The ground state's angular momentum in a quantum ring in a non-uniform field

The Hamiltonian H = (−i∇ − A)² + 4r² acts on the continuum ring 1/3 < r < 1, with ∂ψ/∂r = 0 at r = 1/3 and ψ = 0 at r = 1. The field is B = 8 − 4r², in the hole too, so A_φ = 4r − r³. Which angular factor e^(imφ) has the lowest level E, and what is E?

Bounds are rounded outwards (lower ones down, upper ones up). Gaps come from the printed numbers.

The enclosed flux is Φ = 4r² − r⁴ quanta, and sector m has the potential (m − Φ)²/r² + 4r². Since 35/81 ≤ Φ ≤ 3, any m < 0 or m > 3 has a higher potential everywhere than the nearer of those two, and can't be lowest. Put r = 1/3 + (2/3)x and call the radial function f(x). For f > 0 obeying the boundary conditions, a sector's lowest level lies within the range of Hf/f (Barta). When its numerator and denominator are expanded in x^j(1 − x)^(n − j), with n the larger degree, Hf/f is a weighted mean of the ratios of their coefficients. Numerical solutions suggest separating the sectors at 12.

m = 1: Hf = [−(6561 + 26244x + 26244x²)f″ − (13122 + 26244x)f′ + (9760 − 39680x + 60928x² + 183808x³ + 49408x⁴ − 48128x⁵ − 11264x⁶ + 4096x⁷ + 1024x⁸)f]/(2916 + 11664x + 11664x²), with f′(0) = 0.
  f = (1 − x)(8 + 8x − 7x² − 3x³ + 3x⁴), f′ = −30x + 12x² + 24x³ − 15x⁴,
  Hf/f = (137455 + 490493x + 818469x² + 493011x³ − 190374x⁴ − 789120x⁵ − 594816x⁶ + 341376x⁷ + 206208x⁸ − 65536x⁹ − 26624x¹⁰ + 4608x¹¹ + 1536x¹²)/(11664 + 58320x + 83106x² + 1458x³ − 53946x⁴ + 17496x⁶).
The ratios are 137455/11664 ≈ 11.78, 2139953/198288 ≈ 10.79, 15285922/1494450 ≈ 10.23, 65894916/6606198 ≈ 9.97, 190049400/19095426 ≈ 9.95, 384379614/38077128 ≈ 10.09, 555458472/53803116 ≈ 10.32, 573385716/54392148 ≈ 10.54, 415946259/39141468 ≈ 10.63, 204797241/19613016 ≈ 10.44, 64232190/6521634 ≈ 9.85, 11337408/1299078 ≈ 8.73, 826686/118098 ≈ 7.00, all below 12.

m = 0: Hf = [−(6561 + 13122x)f″ − 13122f′ + (6196 + 36056x + 66576x² + 29920x³ − 20800x⁴ − 6528x⁵ + 1792x⁶ + 512x⁷)f]/(2916 + 5832x).
  f = (1 − x)(8 + 8x − 10x² + 3x³), f′ = −36x + 39x² − 12x³,
  Hf/f = (142882 + 503619x + 64620x² + 214998x³ − 242316x⁴ − 159048x⁵ + 129936x⁶ + 10656x⁷ − 16704x⁸ + 128x⁹ + 768x¹⁰)/(11664 + 34992x + 8748x² − 24786x³ + 8748x⁴).
The ratios are 142882/11664 ≈ 12.25, 1932439/151632 ≈ 12.74, 11026881/848556 ≈ 12.99, 36008082/2704590 ≈ 13.31, 75381246/5468958 ≈ 13.78, 105982992/7370190 ≈ 14.38, 101209500/6734502 ≈ 15.03, 64687086/4136346 ≈ 15.64, 26453952/1640250 ≈ 16.13, 6252633/380538 ≈ 16.43, 649539/39366 ≈ 16.50, all above 12.

m = 2: Hf = [−(6561 + 26244x + 26244x²)f″ − (13122 + 26244x)f′ + (65812 − 127808x − 16832x² + 204544x³ + 59776x⁴ − 48128x⁵ − 11264x⁶ + 4096x⁷ + 1024x⁸)f]/(2916 + 11664x + 11664x²).
  f = (1 − x)(5 + 5x + 12x² − 20x³ + 7x⁴), f′ = 14x − 96x² + 108x³ − 35x⁴,
  Hf/f = (118603 + 153377x + 2060621x² + 349951x³ − 228120x⁴ + 977376x⁵ − 1894176x⁶ − 188544x⁷ + 635712x⁸ − 28672x⁹ − 74240x¹⁰ + 4096x¹¹ + 3584x¹²)/(7290 + 36450x + 75816x² + 69984x³ − 36450x⁴ − 75816x⁵ + 40824x⁶).
The ratios are 118603/7290 ≈ 16.27, 1576613/123930 ≈ 12.72, 11575566/957906 ≈ 12.08, 55484556/4436694 ≈ 12.51, 179665074/13627926 ≈ 13.18, 403573158/29052108 ≈ 13.89, 641135736/43865388 ≈ 14.62, 724360644/47148804 ≈ 15.36, 575667243/35783694 ≈ 16.09, 312248925/18716346 ≈ 16.68, 109083186/6416658 ≈ 17.00, 21887496/1299078 ≈ 16.85, 1889568/118098 ≈ 16.00, all above 12.

m = 3: Hf = [−(6561 + 26244x + 26244x²)f″ − (13122 + 26244x)f′ + (174352 − 215936x − 94592x² + 225280x³ + 70144x⁴ − 48128x⁵ − 11264x⁶ + 4096x⁷ + 1024x⁸)f]/(2916 + 11664x + 11664x²).
  f = (1 − x)(2 + 2x − x³), f′ = −4x − 3x² + 4x³,
  Hf/f = (187474 + 69953x − 34966x² + 253464x³ + 403392x⁴ + 69312x⁵ − 172032x⁶ − 42240x⁷ + 29184x⁸ + 6656x⁹ − 2048x¹⁰ − 512x¹¹)/(2916 + 14580x + 23328x² + 10206x³ − 5832x⁴ − 5832x⁵).
The ratios are 187474/2916 ≈ 64.29, 2132167/46656 ≈ 45.70, 10975634/329508 ≈ 33.31, 34019865/1357398 ≈ 25.06, 71433108/3627504 ≈ 19.69, 108356022/6607656 ≈ 16.40, 122744484/8374752 ≈ 14.66, 104149314/7386228 ≈ 14.10, 64229274/4441068 ≈ 14.46, 26928531/1732104 ≈ 15.55, 6784074/393660 ≈ 17.23, 767637/39366 ≈ 19.50, all above 12.

So the ground state has m = 1. Polynomials fitted to flatten Hf/f about the numerical energies, checked exactly, for it and for m = 0, which lies about 3.34 higher:
degree | E ≥ | E ≤ | m = 0 level ≥ | ≤ | E's gap/splitting | seconds
3 | 9.2 | 17.5 | 9 | 23 | 2.5 | 0.007
4 | 9.5 | 13.6 | 13.20 | 14.13 | 1.2 | 0.02
6 | 10.28 | 10.48 | 13.65 | 13.77 | 0.060 | 0.02
8 | 10.360 | 10.385 | 13.700 | 13.721 | 0.0075 | 0.03
11 | 10.37142 | 10.37241 | 13.71076 | 13.71121 | 3.0e-4 | 0.04
15 | 10.3718975 | 10.3719070 | 13.7109861 | 13.7109894 | 2.8e-6 | 0.05

The candidate sectors' lowest levels are about 13.711 (m = 0), 10.372 (m = 1), 14.404 (m = 2) and 23.732 (m = 3).

The lowest sector as B is scaled:
factor | m | lower | upper
0.3 | 0 | 9.9634 | 9.9635
0.55 | 1 | 10.7417 | 10.7418
0.85 | 1 | 10.3144 | 10.3145
1 | 1 | 10.3718 | 10.3720
1.1 | 1 | 10.5075 | 10.5076
So E is lower at factor 0.85 than at 0.55, although the field is stronger.